The order of the levels of a Cornell potential with a Gaussian contact term for bottomonium

In the continuum in three dimensions, H = −0.2∇² + V(r), in GeV and GeV⁻¹, for two quarks of mass 5, with V(r) = −0.5/r + 0.18r + 0.2e^(−r²). A level's label starts with its number of radial nodes plus one. In what order do the lowest levels come, and how short a proof does each step have?

Bounds are rounded outwards (lower ones down, upper ones up), and each staircase's heights away from the curve that it bounds, sometimes with an extra margin. Gaps between levels come from the printed numbers.

At a fixed energy ε, w = √r times the radial function obeys w″ = Qw in the variable ln r, with Q = (ℓ + ½)² + 5r²(V − ε). By Sturm's theorem its zeros count the sector's levels below ε, and raising Q can only remove zeros. So a staircase above Q can prove that one level is below ε, and a staircase below Q that the next is above. The table lists consecutive levels from a validated integration, with the running number of states, not counting spin. It then gives the uncertified kinetic energy, the gap to the next level, between the middles of their intervals and relative to the lower one's kinetic energy, a separating ε, and the fewest steps found for the two staircases, with at most 60 each and round radii.

level | E between | states | ⟨T⟩ | gap | ε | steps
1s | −0.0344 and −0.0343 | 1 | 0.392 | 103% | 0.25 | 5 + 3
1p | 0.3689 and 0.3690 | 4 | 0.298 | 33% | 0.4 | 19 + 16
2s | 0.4680 and 0.4681 | 5 | 0.377 | 34% | 0.56 | 15 + 8
1d | 0.5967 and 0.5968 | 10 | 0.331 | 35% | 0.65 | 10 + 12
2p | 0.7123 and 0.7124 | 13 | 0.372 | 19% | 0.75 | 26 + 8
1f | 0.7817 and 0.7818 | 20 | 0.370 | 4.8% | – | none found
3s | 0.7994 and 0.7995 | 21 | 0.430 | 21% | 0.86 | 28 + 25
2d | 0.8878 and 0.8879 | 26 | 0.403 | 14% | 0.92 | 26 + 10
1g | 0.9437 and 0.9438 | 35 | 0.408 | – | – | –

Two of these pairs of staircases are written out below. On a step of height ±k², let a be k times its length in ln r. Then y = w′/w becomes k(y + k tanh a)/(k + y tanh a) for +k², and k(y − k tan a)/(k + y tan a) for −k². A finite first step starts w at y = k, and the last step adds a zero if it's entered with y < −k. A wall is an infinitely high step, which starts w at zero or ends the count. Each row gives the radius where a step ends, its height (proved in interval arithmetic), a, the new y and the zeros so far. The proof itself uses unrounded a and y.

For 2s < 0.56, Q = 0.25 − 2.5r − 2.8r² + 0.9r³ + r²e^(−r²), and a staircase above Q must give at least two zeros:
r | height | a | y | zeros
0.098 | 0.26 | – | 0.5099 | 0
0.195 | −0.01 | 0.06880 | 0.3722 | 0
0.3 | −0.3 | 0.2359 | 0.2068 | 0
0.41 | −0.64 | 0.2499 | 0.002404 | 0
0.53 | −1.04 | 0.2618 | −0.2707 | 0
0.68 | −1.51 | 0.3062 | −0.7086 | 0
0.85 | −2.17 | 0.3287 | −1.449 | 0
1.65 | −2.99 | 1.147 | 6.163 | 1
2 | −7.27 | 0.5187 | 2.006 | 1
2.9 | −8.59 | 1.089 | −1.558 | 1
3.3 | −6.14 | 0.3202 | −3.007 | 1
3.7 | −1.74 | 0.1509 | −4.910 | 1
4.3 | 9.29 | 0.4581 | −11.64 | 1
5.7 | 61.71 | 2.214 | 8.885 | 2
∞ | wall | – | – | 2

For 1d > 0.56, Q = 6.25 − 2.5r − 2.8r² + 0.9r³ + r²e^(−r²), and a staircase below Q must give no zeros:
r | height | a | y | zeros
0.99 | 2.27 | – | 1.507 | 0
1.3 | 0.55 | 0.2020 | 1.178 | 0
1.6 | −1.04 | 0.2118 | 0.7678 | 0
1.9 | −2.34 | 0.2629 | 0.3138 | 0
3.2 | −3.44 | 0.9669 | −1.907 | 0
3.7 | −0.94 | 0.1408 | −2.834 | 0
4.4 | 4.25 | 0.3572 | −4.024 | 0
∞ | 17.7 | – | k ≈ 4.207 | 0

For 1d < 0.65, Q = 6.25 − 2.5r − 3.25r² + 0.9r³ + r²e^(−r²), and a staircase above Q must give at least one zero:
r | height | a | y | zeros
0.96 | 6.26 | – | 2.502 | 0
1.35 | 2.02 | 0.4845 | 1.753 | 0
1.65 | −0.53 | 0.1461 | 1.215 | 0
1.95 | −2.5 | 0.2641 | 0.6521 | 0
2.25 | −4.22 | 0.2940 | 0.02758 | 0
3.2 | −5.53 | 0.8283 | −2.503 | 0
3.7 | −1.9 | 0.2001 | −4.405 | 0
4.4 | 9 | 0.5198 | −9.946 | 0
5.9 | 63.21 | 2.332 | 9.418 | 1
∞ | wall | – | – | 1

For 2p > 0.65, Q = 2.25 − 2.5r − 3.25r² + 0.9r³ + r²e^(−r²), and a staircase below Q must give at most one zero:
r | height | a | y | zeros
0.38 | 1 | – | 1.000 | 0
0.56 | 0.2 | 0.1734 | 0.7781 | 0
0.72 | −0.6 | 0.1947 | 0.5220 | 0
0.91 | −1.7 | 0.3054 | 0.09855 | 0
1.1 | −2.9 | 0.3229 | −0.4623 | 0
1.3 | −4.3 | 0.3464 | −1.317 | 0
1.6 | −6.2 | 0.5170 | −3.908 | 0
3.6 | −10.5 | 2.628 | −1.237 | 1
4 | −6.9 | 0.2768 | −2.289 | 1
4.5 | −2.2 | 0.1747 | −3.506 | 1
5.2 | 7.1 | 0.3852 | −4.890 | 1
∞ | 27.9 | – | k ≈ 5.282 | 1